Entropy of a four-state model with exclusions up to second neighbours on the square lattice

Each site of the infinite square lattice is in one of the states a, b, c, d. Nearest neighbours may not form the pairs ad, bc, cc or dd, and diagonal neighbours may not form the pairs aa, ab or ac, in either order. All allowed configurations have weight 1. Bound κ = lim Z^(1/N), where Z sums these weights on a rectangle of N sites with free boundaries. The entropy per site is ln κ.

Bounds are rounded outwards (lower ones down, upper ones up), and the gaps between them come from the printed numbers.

Let λₙ and μₙ be the growth factors of Z per row on an open strip and on a cylinder, with rows of n sites. Building Z column by column instead uses a matrix S that is symmetric, because the weights are mirror symmetric. Rayleigh's principle for S, with half of a strip as trial vector, gives κ^(n−m) ≥ λₙ/λₘ for odd m < n, and tr Sⁿ gives κⁿ ≤ μₙ for even n (Calkin–Wilf).

Each growth factor is the top eigenvalue of a transfer matrix T. Rows equivalent under spatial symmetry form one class, as do those joined by a slash, which continue alike. Entry (i, j) sums the weights of all rows of class j that can follow one of class i. Rows that are forbidden, or that nothing can follow, are left out.

Strip of 1, on a, b, c, d: T = [1 1 1 0; 1 1 0 1; 1 0 0 1; 0 1 1 0] has the characteristic factor x² − 3x + 1, so λ₁ = (3 + √5)/2 ≈ 2.6180.
Strip of 2, on ab/ac, bb, bd, cd: T = [0 0 1 1; 0 1 2 0; 2 1 1 1; 2 0 1 1] has the characteristic factor x² − 3x − 2, so λ₂ = (3 + √17)/2 ≈ 3.5616. Closing it changes nothing, so μ₂ = λ₂.
Strip of 3, on aba/abd/aca/acd, abb, bab/bac/cac, bbb, bbd, bdb, bdc, cdc, dbd, dcd: T = [0 0 0 0 0 1 2 1 0 0; 0 0 0 0 0 1 1 0 0 0; 0 0 0 0 0 0 0 0 1 1; 0 0 0 1 2 1 0 0 1 0; 0 0 0 1 1 1 1 0 0 0; 6 2 0 1 2 0 0 0 1 1; 6 1 0 0 1 0 0 0 1 1; 6 0 0 0 0 0 0 0 1 1; 0 0 4 1 0 1 2 1 0 0; 0 0 4 0 0 1 2 1 0 0] maps (26, 14, 11, 24, 21, 50, 41, 35, 37, 33) to (167, 91, 70, 153, 136, 320, 261, 226, 235, 211), so 235/37 ≤ λ₃ ≤ 91/14. Numerically, λ₃ ≈ 6.4034.
Cylinder of 3, on bbb, bbd: T = [1 3; 1 2], so μ₃ = (3 + √13)/2 ≈ 3.3028.
Strip of 4, on abab/abac/acab/acac/babd/bacd/cabd/cacd, abbb, abbd, abdb/acdb, abdc/acdc, babb/bbac, bbbb, bbbd, bbdb, bbdc, bdbd, bdcd, cdbd, cdcd, dbbd: T = [0 0 0 0 0 0 0 0 0 0 1 1 1 1 0; 0 0 0 0 0 0 0 0 1 1 1 0 1 0 0; 0 0 0 0 0 0 0 0 1 1 0 0 0 0 0; 0 0 0 2 2 0 0 0 1 1 1 1 1 1 0; 0 0 0 2 2 0 0 0 0 0 1 1 1 1 0; 0 0 0 0 0 0 0 0 0 0 1 1 0 0 0; 0 0 0 0 0 0 1 2 2 0 2 0 0 0 1; 0 0 0 0 0 0 1 1 2 1 1 0 1 0 0; 0 1 1 2 0 0 1 2 1 0 1 1 0 0 1; 0 1 1 2 0 0 0 1 0 0 1 1 0 0 1; 8 1 0 2 2 2 1 1 1 1 1 1 1 1 0; 8 0 0 2 2 2 0 0 1 1 1 1 1 1 0; 8 1 0 2 2 0 0 1 0 0 1 1 1 1 0; 8 0 0 2 2 0 0 0 0 0 1 1 1 1 0; 0 0 0 0 0 0 1 0 2 2 0 0 0 0 0] maps (17, 13, 4, 32, 28, 9, 20, 19, 25, 19, 51, 46, 43, 40, 10) to (180, 138, 44, 344, 300, 97, 220, 202, 271, 207, 550, 498, 468, 436, 108), so 180/17 ≤ λ₄ ≤ 220/20. Numerically, λ₄ ≈ 10.776.
Cylinder of 4, on abab/abac/abdb/abdc/acac/acdc, abbb, bbbb, bbbd, bdbd, bdcd, cdcd: T = [0 0 0 0 1 2 1; 0 0 0 0 1 1 0; 0 0 1 4 2 0 0; 0 0 1 3 1 1 0; 12 2 1 2 1 2 1; 12 1 0 1 1 2 1; 12 0 0 0 1 2 1] maps (8, 4, 8, 7, 21, 19, 18) to (77, 40, 78, 69, 203, 184, 173), so 173/18 ≤ μ₄ ≤ 40/4. Numerically, μ₄ ≈ 9.6651.

Each eigenvalue lies between a Rayleigh quotient and the largest ratio (Tv)ᵢ/vᵢ of a positive vector (Collatz–Wielandt), and what follows uses those enclosures unrounded, or the exact values. The table takes the best m, and gives the least gap so far in ln κ over the entropy, Δ ≈ 0.559 per site. The time at n = 5 includes finding μ₅.
n | m | κ ≥ | κ ≤ | gap/Δ | time
2 | 1 | 1.3603 | 1.8873 | 59% | <0.01 s
3 | 1 | 1.5639 | – | 34% | <0.01 s
4 | 3 | 1.6829 | 1.7632 | 8.3% | <0.01 s
5 | 3 | 1.7268 | – | 3.7% | 0.01 s
6 | 3 | 1.7267 | 1.7517 | 2.6% | 0.03 s
7 | 5 | 1.7428 | – | 0.91% | 0.05 s
8 | 5 | 1.7424 | 1.7500 | 0.74% | 1 s
9 | 7 | 1.7474 | – | 0.27% | 2 s

Parity matters here: λ₃/λ₂ = 1.798 exceeds κ and μ₃^(1/3) = 1.489 is below κ. The trial vector may also weight the states a, b, c, d along each side of the strip: (1, 1, 1, 3) lifts λ₂/λ₁ from 1.3603 to 1.6527, and (27, 1, 1, 50) lifts λ₄/λ₃ from 1.6829 to 1.7479.

Altogether 1.7479 ≤ κ ≤ 1.7500, so 0.5584 ≤ ln κ ≤ 0.5597. With activities exp(∓0.1) for state a, μ₈ gives κ ≤ 1.7319 and κ ≤ 1.7692. By convexity, with κ ≥ 1.7479, its share ρ of the sites obeys 0.091 ≤ ρ ≤ 0.122.